The best shape of cluster for the periodic Anderson model on the honeycomb lattice with second-neighbour bonds at n = 2

Spin-½ electrons move on an infinite two-dimensional lattice with sites A and B in each cell. Each site i also has a second orbital, labelled i′. Each cell's bonds, with the far end's cell offset in brackets, are of two types:
  α (first neighbours): A–B, B–A(1,0), B–A(0,1), with t = 1
  β (second neighbours): A–A(1,0), B–B(1,0), A–A(0,1), B–B(0,1), A–A(1,−1), B–B(1,−1), with t = 0.25
Each site has nine bonds.

  H = −Σ_bonds t T_ij + Σ_sites [U₂ d_i′ − v T_ii′],

with T_ij = Σ_σ (c†_iσ c_jσ + h.c.), n_i = n_i↑ + n_i↓ and d_i = n_i↑ n_i↓. Here U₂ = 4 and v = 1.5. There are n = 2 electrons per site, or 4 per cell, and e is the ground-state energy per site.

Which of these clusters of four sites gives the highest lower bound on e? Sites are named by position, so B10 is site B of cell (1,0).
  (a) A02 A11 B11 A20
  (b) A01 B01 A10 A11
  (c) A01 B01 B10 A11
  (d) A00 B00 A01 A10

Bounds are rounded outwards (lower ones down, upper ones up). Gaps come from the printed numbers.

Averaging a ground state over the lattice's symmetries keeps its energy and gives equivalent terms equal means. All sites are equivalent. So if a cluster operator h has the same total coefficient, for each type of term, as one cell of H − μ Σ (n_i + n_i′), then 2e − 4μ = ⟨h⟩, which is at least the lowest level λ of h over all sectors of particle number and Sᶻ. Each bound has its own best μ, and a cluster's means refer to a mixture of the lowest states of h with the right density. A cell has three α bonds and six β bonds, so with the sites numbered as listed, equal weights are:
cluster | bonds | shape | weight of a bond (α, β) | of a site
(a) | α 23, β 12 24 | star | 3, 3 | 1/2
(b) | α 12 24, β 13 14 34 | two triangles | 3/2, 2 | 1/2
(c) | α 12 24 34, β 14 23 | two triangles | 1, 3 | 1/2
(d) | α 12 23 24, β 13 14 34 | complete graph | 1, 2 | 1/2

Upper bounds come from trial states. Uncorrelated sites, filled at random so as to minimize just the on-site terms, have energy about −2.4958. A Hartree–Fock state with no appreciable local spins and about equal densities on all sites gives e ≤ −2.7576. Separate strips holding 4/9 of the bonds, in matrix-product states of bond dimension 50, give e ≤ −2.7765. A gap is the distance from a lower bound to −2.7765, relative to the energy −2.4958 + 2.7765 = 0.2807 gained over the uncorrelated sites.

Each bound is at its best μ. N lists the particle numbers in one optimal mixture, with uncertified probabilities.
cluster | equal weights | optimized weights | gap | N | seconds
(a) | −4.5846 | −3.9345 | 413% | 7 (0.074), 8 (0.850), 9 (0.075), others (0.001) | 42
(b) | −3.6509 | −3.4245 | 231% | 7 (0.025), 8 (0.950), 9 (0.025) | 12
(c) | −3.3855 | −3.3098 | 190% | 8 | 10
(d) | −3.2675 | −3.1597 | 137% | 8 | 11

Cluster (d) is best either way. Here a cluster with more bonds always gives the better optimized bound. Reweighting helps (a) most, by 0.6501.

The weights of (a), at μ = 1.08, round to
  h = −2.41 T_22′ − 0.59 T_33′ − 3 T_23 − 1.5(T_12 + T_24)/2 + 6.44 d_2′ + 1.56 d_3′ − 1.33 n_2 − 0.83 n_3 − 1.64 n_2′ − 0.52 n_3′.
With 0, 1, 2, … electrons the lowest levels are about 0.00, −5.24, −10.31, −11.47, −12.156, −12.189, −12.189, −12.189, −12.189, −12.189, −12.189, −12.189, −12.189, −11.37, −10.03, −6.48, −0.64. The proved minimum gives e ≥ [−12.1892 + 1.08 × 4]/2 = −3.9346. A separate certificate, not shown, has less rounded coefficients, and its own minimum over all particle numbers gives −3.9345.

The weights of (c), at μ = 1.2, round to
  h = −0.39(T_11′ + T_33′)/2 − 2.61(T_22′ + T_44′)/2 − 1.6(T_12 + T_34)/2 − 1.4 T_24 − 1.5(T_14 + T_23)/2 + 1.05(d_1′ + d_3′)/2 + 6.95(d_2′ + d_4′)/2 − 0.58(n_1 + n_3)/2 − 1.82(n_2 + n_4)/2 − 0.46(n_1′ + n_3′)/2 − 1.94(n_2′ + n_4′)/2.
The levels are about 0.00, −3.66, −7.29, −8.92, −10.08, −10.54, −10.97, −11.24, −11.420, −11.387, −11.21, −10.86, −10.48, −9.27, −7.70, −4.75, −1.60. The proved minimum gives e ≥ [−11.4196 + 1.2 × 4]/2 = −3.3098.

For (d), at μ = 1.11, h is the sum over rows of the coefficient times the average of the operators.
operators | equal share | mean at equal shares (uncertified) | optimized coefficient, rounded
T_ii′, total −3:
  T_11′, T_33′, T_44′ | 3/4 | 1.62 | −0.98
  T_22′ | 1/4 | 1.25 | −2.02
d_i′, total 8:
  d_1′, d_3′, d_4′ | 3/4 | 0.08 | 2.65
  d_2′ | 1/4 | 0.07 | 5.35
n_i, total −2.22:
  n_1, n_3, n_4 | 3/4 | 1.22 | −1.69
  n_2 | 1/4 | 1.05 | −0.53
n_i′, total −2.22:
  n_1′, n_3′, n_4′ | 3/4 | 0.81 | −1.19
  n_2′ | 1/4 | 0.86 | −1.03
The terms that leave no choice add −3(T_12 + T_23 + T_24)/3 − 1.5(T_13 + T_14 + T_34)/3.
The levels are about 0.00, −3.61, −7.05, −8.21, −8.86, −9.44, −10.00, −10.39, −10.759, −10.746, −10.59, −10.30, −9.74, −9.10, −8.46, −5.99, −0.88. The proved minimum gives e ≥ [−10.7593 + 1.11 × 4]/2 ≥ −3.1597. Equal weights let ⟨T_11′⟩ exceed ⟨T_22′⟩ by 0.37, and the optimum brings both to about 1.60.

The gap 0.3832 of (d) splits among the terms of H by the difference of their uncertified means:
term | coefficient per site | mean in the bound | in the best trial state | part of the gap
T_ii′ | −1.5 | 1.6026 | 1.6704 | −0.102
T_ij on α bonds | −1.5 | 0.4888 | 0.3443 | 0.217
T_ij on β bonds | −0.75 | 0.4759 | 0.0170 | 0.344
d_i′ | 4 | 0.0836 | 0.0646 | −0.076

Two shapes can share H, each adding its own λ. Pairing (d) with (c) gains nothing at this precision. No other pair was tried.

Result: −3.1597 ≤ e ≤ −2.7765, a gap of 137%. The lower bound comes from cluster (d), as worked above. The best mean-field energy found, −2.7576, is too high by 0.0189 to 0.4021.

With U₂ set to zero, the optimized bounds become (a) −4.3733, (b) −4.0927, (c) −3.9237 and (d) −3.8677, so the lead is unchanged.